One- and two-photon Jaynes–Cummings model: bounds on ⟨a†a⟩

A doublet (σz = ±1, σ₊ = σ₋† = |↑⟩⟨↓|) couples to an untruncated oscillator a. In units of a's quantum,
H = a†a + σz + 0.6(a²σ₊ + a†²σ₋) + 0.6(aσ₊ + a†σ₋).
Enclose ⟨a†a⟩ in the lowest of the states that H connects to |1,↓⟩ (one quantum).

Bounds are rounded outwards (lower ones down, upper ones up), and pivots are rounded down. Widths come from the printed numbers.

a²σ₊ annihilates |1,↓⟩, and aσ₊ and a†²σ₋ alternately generate |1,↓⟩, |0,↑⟩, |2,↓⟩, |1,↑⟩, |3,↓⟩, …. In this chain d(n) = ⟨n|H|n⟩ and β(n) = ⟨n−1|H|n⟩², counting sites from 0.
|j+1,↓⟩: d(2j) = (j+1) − 1 = j, β(2j) = 0.36j(j+1).
|j,↑⟩: d(2j+1) = j + 1, β(2j+1) = 0.36(j+1).
Thus d = 0, 1, 1, 2, 2, 3, 3, 4, … and β = 0, 0.36, 0.72, 0.72, 2.16, 1.08, 4.32, 1.44, ….

The lowest state is a trial state for H + εa†a, whose lowest level therefore obeys E(ε) ≤ E(0) + ε⟨a†a⟩. So E(0) is needed from above, and E(±ε) from below. The state ψ = (200, −162, 143, −88, 66, −34, 24, −11, 7, −3, 2) has Σψ² = 100708 and Σdψ² = 26244 + 20449 + 15488 + 8712 + 3468 + 1728 + 484 + 196 + 45 + 20 = 76834, and the links subtract 2(32400√0.36 + 23166√0.72 + 12584√0.72 + 5808√2.16 + 2244√1.08 + 816√4.32 + 264√1.44 + 77√7.2 + 21√1.8 + 6√10.8) ≥ 125820, so ⟨H⟩ ≤ (76834 − 125820)/100708 ≤ −0.4864. Its own value of a†a, (40000 + 40898 + 7744 + 13068 + 2312 + 2304 + 363 + 245 + 36 + 24)/100708 ≈ 1.06, is no bound.

For ε = 0.05, d(2j) = 1.05j + 0.05 and d(2j+1) = 1.05j + 1. For any weight q > 0, a link can lower the energy by at most qψ(n)² + (β/q)ψ(n−1)², by a completed square. So H ≥ diag R, with R(n) = d(n) − q(n) − β(n+1)/q(n+1) and q(0) = 0. The weights q(2j) = 0.64(j+1) and q(2j+1) = 0.32(j+1) give, for n ≥ 1,
R(2j) = 1.05j + 0.05 − 0.64(j+1) − 1.125 = 0.41j − 1.715,
R(2j+1) = 1.05j + 1 − 0.32(j+1) − 0.5625(j+1) = 0.1675j + 0.1175.
Beyond site 10, R(n) ≥ R(12) = 0.745 ≥ x = −0.4354, so there the pivots of H − x, eliminated inwards by p(n) = d(n) − x − β(n+1)/p(n+1), are at least q(n). From q(11) = 1.92, rounding down:
p(10): 5.7354 − 2.16/1.92 → 4.6104
p(9): 5.6354 − 10.8/4.6104 → 3.2928
p(8): 4.6854 − 1.8/3.2928 → 4.1387
p(7): 4.5854 − 7.2/4.1387 → 2.8457
p(6): 3.6354 − 1.44/2.8457 → 3.1293
p(5): 3.5354 − 4.32/3.1293 → 2.1548
p(4): 2.5854 − 1.08/2.1548 → 2.0841
p(3): 2.4854 − 2.16/2.0841 → 1.4489
p(2): 1.5354 − 0.72/1.4489 → 1.0384
p(1): 1.4354 − 0.72/1.0384 → 0.742
p(0): 0.4854 − 0.36/0.742 → 0.0002
All are positive, so E(0.05) ≥ −0.4354.

For ε = −0.05, d(2j) = 0.95j − 0.05 and d(2j+1) = 0.95j + 1. The same q gives R(2j) = 0.31j − 1.815 and R(2j+1) = 0.0675j + 0.1175. Beyond site 10, R(n) ≥ R(12) = 0.045 ≥ x = −0.5421, and from q(11) = 1.92:
p(10): 5.2421 − 2.16/1.92 → 4.1171
p(9): 5.3421 − 10.8/4.1171 → 2.7188
p(8): 4.2921 − 1.8/2.7188 → 3.63
p(7): 4.3921 − 7.2/3.63 → 2.4086
p(6): 3.3421 − 1.44/2.4086 → 2.7442
p(5): 3.4421 − 4.32/2.7442 → 1.8678
p(4): 2.3921 − 1.08/1.8678 → 1.8138
p(3): 2.4921 − 2.16/1.8138 → 1.3012
p(2): 1.4421 − 0.72/1.3012 → 0.8887
p(1): 1.5421 − 0.72/0.8887 → 0.7319
p(0): 0.4921 − 0.36/0.7319 → 0.0002
So E(−0.05) ≥ −0.5421.

Hence ⟨a†a⟩ ≥ (−0.4354 + 0.4864)/0.05 = 1.02 and ⟨a†a⟩ ≤ (−0.4864 + 0.5421)/0.05 = 1.114. With more digits in the energies, and ⟨a†a⟩ ≈ 1.06 as the scale:
last site kept | ε | lower | upper | width/⟨a†a⟩
5 | ±0.1 | 0.88 | 6.07 | 4.9
5 | ±0.01 | −16.7 | 24.7 | 39
5 | ±0.001 | −203 | 211 | 391
10 | ±0.1 | 0.99 | 1.18 | 0.18
10 | ±0.01 | 1.048 | 1.076 | 0.026
10 | ±0.001 | 1.014 | 1.110 | 0.091
18 | ±0.1 | 0.99 | 1.18 | 0.18
18 | ±0.01 | 1.053 | 1.070 | 0.016
18 | ±0.001 | 1.0604 | 1.0622 | 0.0017

The curvature −E″(0) ≈ 1.7 adds about 1.7|ε| to the width at small ε, while errors in the energies are divided by |ε|. From the row with last site 18 and ε = ±0.001, 1.0604 ≤ ⟨a†a⟩ ≤ 1.0622.